Torsional levels of dichloro(chloromethyl)silane

Let φ be the H–Si–C–Cl dihedral angle of dichloro(chloromethyl)silane (SMILES ClC[SiH](Cl)Cl). In cm⁻¹, on 2π-periodic functions,

H = −(d/dφ)F(d/dφ) + V, F = 0.516 − 0.01 cos φ − 0.091 cos 2φ + 0.024 cos 3φ,
V = 629 − 288 cos φ − 78 cos 2φ + 501 cos 3φ + 8 cos 4φ + 5 cos 5φ.

V was fitted to MP2/def2-TZVP energies along a relaxed scan (rms error 5 cm⁻¹), and F to the inverse reduced moment of inertia; the rounded numbers define H. Let E₀ < E₁ < … be the levels whose states are even in φ. Bound the ground level E₀ and the spacings above it, and find what they prove about the shape of dichloro(chloromethyl)silane. All claims are about this model, not about experiment.

Bounds, including derived ones, the tabulated min U and any figure marked "at least" or "at most", are rounded outwards (lower ones down, upper ones up). Percentages come from the printed numbers.

Between 0° and 180°, V peaks at 0° (777.0) and 121° (1307.8). The well at 55° has V = 0.697 and V″ = 4484.50, so its harmonic quantum is √(2·0.516816·4484.50) = 68.083 and its harmonic ground level 34.739. The well at 180° has V = 341.000 and V″ = 4530.00, so its harmonic quantum is √(2·0.411000·4530.00) = 61.022 and its harmonic ground level 371.511.

For any S(φ), Barta's inequality with exp S gives E₀ ≥ min U, where U = V − (FS′)′ − FS′². A cosine series S makes U a polynomial in cos φ, whose minimum is checked by Sturm's theorem.

S = 29 cos φ − 12.3 cos 2φ gives U ≈ 224.6 + 110.6 cos φ + 173.2 cos 2φ + 75.9 cos 3φ + 163.0 cos 4φ + 39.5 cos 5φ − 22.3 cos 6φ + 3.6 cos 7φ, with the minima 17.5 at 54° and 24.3 at 125°.

S = −6.146 cos φ + 6.814 cos 2φ − 8.85 cos 3φ gives a U with the minima 33.38 at 51°, 33.40 at 63° and 33.38 at 151°.

S = 24.22 cos φ − 12.9385 cos 2φ − 0.634 cos 3φ − 2.249 cos 4φ gives a U with the minima 33.888 at 50°, 33.893 at 60° and 33.955 at 151°.

cosines in S | best min U found | distance to the upper bound 34.460265, relative to the zero-point energy 33.8 | time
1 | 0.6 | 100% | 60 ms
2 | 17.4 | 50% | 100 ms
3 | 33.3 | 3.4% | 200 ms
4 | 33.88 | 1.7% | 200 ms
6 | 34.424 | 0.11% | 300 ms
8 | 34.4519 | 0.025% | 600 ms
12 | 34.46004 | 0.00067% | 1.2 s

Excited levels need another argument. Keep cos mφ for m ≤ M. Within the omitted waves H ≥ 0.411m², and only the first 5 of them couple back, so a finite matrix bounds every level from below. That floor passes E₆ only from m ≈ √(371.5/0.411) = 30.1. The upper ends are Ritz values, and the results after this table use M = 56. Rows that would repeat the one above are left out.

M | E₀ | E₆ | time
8 | [−133, 63] | [92, 830] | 8 ms
16 | [−50, 36] | [181, 518] | 20 ms
24 | [34.436, 34.468] | [251, 389] | 20 ms
32 | [34.460211, 34.460293] | [352, 372] | 30 ms
40 | [34.460264, 34.460265] | [371.475896, 371.475897] | 40 ms

In this table Barta's bound with 4 cosines is passed at M = 24. The lowest harmonic level, 34.739, is too high by at least 0.27.

With E₁ in [101.2847, 101.2848], the spacing E₁ − E₀ is 66.824 to 66.825. The same truncation works in the other sector, where the bounds are subtracted before rounding. Among sin mφ, the lowest level is at most 4×10⁻⁹ above E₀. E₀ is about 742.5 below the lowest peak, at 0°.

Which levels belong to the well at 180°? A Ritz vector's residual, over the certified distance to the neighbouring levels, bounds the error in any probability (Davis–Kahan), here by 2×10⁻⁵. The weights from 121° to 180°, with its symmetric images, are:

level | energy | weight
E₀ | [34.460264, 34.460265] | ≤ 0.001
E₁ | [101.2847, 101.2848] | ≤ 0.001
E₂ | [166.8129, 166.8130] | ≤ 0.001
E₃ | [230.9935, 230.9936] | ≤ 0.001
E₄ | [293.7668, 293.7669] | ≤ 0.001
E₅ | [355.0627, 355.0628] | ≤ 0.001
E₆ | [371.475896, 371.475897] | ≥ 0.999

So E₆ is the first of these levels to lie mostly in that range, and it is below the well's rim, 1307.8. That conformer of dichloro(chloromethyl)silane is 337.01 to 337.02 cm⁻¹ above the ground level. Against the well at 55°, the minima alone would say 340.30, and the harmonic levels 336.77.

Gaps and ratios use the printed bounds unless stated. Intermediate decimals and uncertified values are each rounded from full precision.